The dipole moment μ_y of methyl methacrylate from density matrices under an energy cap

Methyl methacrylate, C₅H₈O₂, has the SMILES C=C(C)C(=O)OC, whose order numbers its heavy atoms. Its heavy atoms are held planar, with these (x, y, z) in Å and their images under x → −x: C1 (0, −1.45, 1.28), C2 (0, −0.14, 1.01), C3 (0, 0.93, 2.07), C4 (0, 0.37, −0.39), O5 (0, 1.56, −0.68), O6 (0, −0.61, −1.32), C7 (0, −0.16, −2.69), H on C1 (0, −2.19, 0.49), H on C1 (0, −1.81, 2.30), H on C3 (0.88, 1.58, 1.97), H on C3 (0, 0.49, 3.07), H on C7 (−0.89, 0.45, −2.89), H on C7 (0, −1.06, −3.29). π means odd in x. Ĥ is the Coulomb Hamiltonian of 8 of its 10 valence π electrons (46 electrons in all are frozen) in 8 orbitals: π₂² π₃² π₄² π₅² of Hartree–Fock (RHF) in cc-pVDZ, and the 4 virtual π combinations closest to the STO-3G space. Its rounded integrals define a finite-basis problem, not the continuum one. Energies are in mEh, with totals counted from E(RHF) = −343.743 Eh. The Fock levels are π₂ −575 (35% each on C3 and H), π₃ −534 (29% on H), π₄ −454 (44% on O6), π₅ −375 (45% on C1), π₆ 191 (34% on C1), π₇ 358, π₈ 623 (52% on H) and π₉ 654. Percentages are uncertified weights of orbitals on atoms (all H together) and, below, of vectors in excitations i → a of the RHF determinant (only the largest are listed).

ψ is the lowest of 1764 ¹A′ states (in Cs), and A is the dipole moment μ_y, Σqy over all charges q, about the centre of nuclear charge (in D). Operators are projected on these states. Enclose ⟨A⟩ in ψ by semidefinite programs over the 1108 elements of the one- and two-electron density matrices, given the electron number N, the spin S and an upper bound U on the energy. Bounds are rounded outwards. Widths are taken from the printed bounds; other table entries, intermediate steps and diagnostics use unrounded values.

The one-electron matrix of A has the rounded eigenvalues −7.49, −6.43, −3.73, −1.74, −0.53, 1.22, 2.14, 7.29, and the frozen electrons add 8.57. Filling the unrounded ones from either end with 4 pairs gives A₋ = −30.3 ≤ A ≤ A₊ = 28.9. Shell by shell, RHF gives 8.565 (frozen electrons) − 2×3.696 (π₂) − 2×2.883 (π₃) − 2×1.561 (π₄) + 2×2.827 (π₅) ≈ −2.06. Every state has ⟨O†O⟩ ≥ 0 for O ~ aa (D), a†a† (Q) and a†a (G), and ⟨O†O + OO†⟩ ≥ 0 for aaa (T1). For O ~ a†a that keep its spin and spatial symmetry, the eigenstate ψ also obeys 28 Brillouin equations ⟨[Ĥ, O]⟩ = 0 (B) and, being the lowest, stability, ⟨[O†, [Ĥ, O]]⟩ ≥ 0 (St). So ⟨A⟩ lies between the extremes of A over all density matrices that pass these tests and have ⟨Ĥ⟩ ≤ U; no gap is needed. With U = −54.21, from full CI, verified dual solutions give these intervals, whose widths are in units of 0.456, the distance from RHF's −2.059 to the uncertified true −1.603:
conditions | largest block | seconds | energy ≥ | ⟨A⟩ | width
D and occupations ≤ 2 | 36 | 1.7 | −2187 | [−30.0, 27.2] | 130
DQ | 36 | 2.3 | −93 | [−4.9, 1.8] | 15
DQG | 64 | 4.5 | −57.1 | [−2.6, −0.7] | 4.2
DQG + B | 64 | 4.3 | −57.1 | [−1.82, −1.38] | 0.96
DQG + T1 | 168 | 13 | −54.69 | [−1.98, −1.23] | 1.6
DQG + T1 + B | 168 | 13 | −54.69 | [−1.69, −1.51] | 0.39

B removes 77% of the DQG width. It cannot raise the energy bound, since the relaxed set is closed under orbital rotations. T1 takes the distance from that bound to U from 2.89 to 0.48, for which a square-root law predicts a width of 1.9×√(0.48/2.89) ≈ 0.77; it is 0.75. Keeping occupations between 0 and 2, DQG + B gives [−1.99, −1.29] without D, [−1.93, −1.31] without Q and [−2.5, −0.4] without G.

On states of this N and S, with the squares O†O sorted by O's spin, the DQG certificates read, with rounded multipliers, A + 2.6 ⪰ 0.162(U − Ĥ) + squares, whose mean in ψ includes 58% from singlet G, 17% from triplet G and 11% from singlet Q; and −0.7 − A ⪰ 0.161(U − Ĥ) + squares, whose mean in ψ includes 61% from singlet G, 14% from triplet G and 11% from singlet Q. DQG's extreme one-electron density matrices (uncertified) differ most in:
element | of A | at the minimum | in ψ | at the maximum
π₅–π₆ | 3.27 | −0.044 | 0.029 | 0.089
π₄–π₆ | 1.79 | −0.012 | 0.024 | 0.060
π₄–π₇ | 1.48 | −0.014 | 0.013 | 0.033
π₅–π₇ | 1.59 | −0.024 | −0.010 | 0.020
The minimum has |⟨[Ĥ, O]⟩| = 75 for the rotation of π₅ into π₆, and a violated doublet T1 condition, led by a(π₅) a(π₆) a(π₇). The maximum has |⟨[Ĥ, O]⟩| = 75 for the rotation of π₅ into π₆, and a violated doublet T1 condition, led by a(π₅) a(π₆) a(π₇).

Looser caps give these intervals, beside the extremes over genuine states under the same cap:
cap U | all ¹A′ states (uncertified) | DQG | DQG + B | DQG + B + St
none | – | [−30.3, 28.9] | [−24.7, 24.4] | [−14.8, 12.7]
0 (RHF) | [−5.6, 2.4] | [−5.8, 2.5] | [−2.8, −0.3] | [−2.8, −0.3]
−52.2 (CISD) | [−2.4, −0.8] | [−2.9, −0.4] | [−1.88, −1.31] | [−1.88, −1.31]
−54.21 (full CI) | [−1.632, −1.574] | [−2.6, −0.7] | [−1.82, −1.38] | [−1.82, −1.38]

Under the RHF and CISD caps, DQG + B gives a narrower interval than perfect knowledge of which density matrices belong to states would. With no cap, B and St leave 46% of DQG's interval, and B alone 83%. The RHF value, −2.059, is first excluded by DQG + B, and DQG + T1 + B proves that correlation in this space raises ⟨A⟩ by 0.36 to 0.55 D. ⟨A⟩ is negative, as DQG is the first to prove.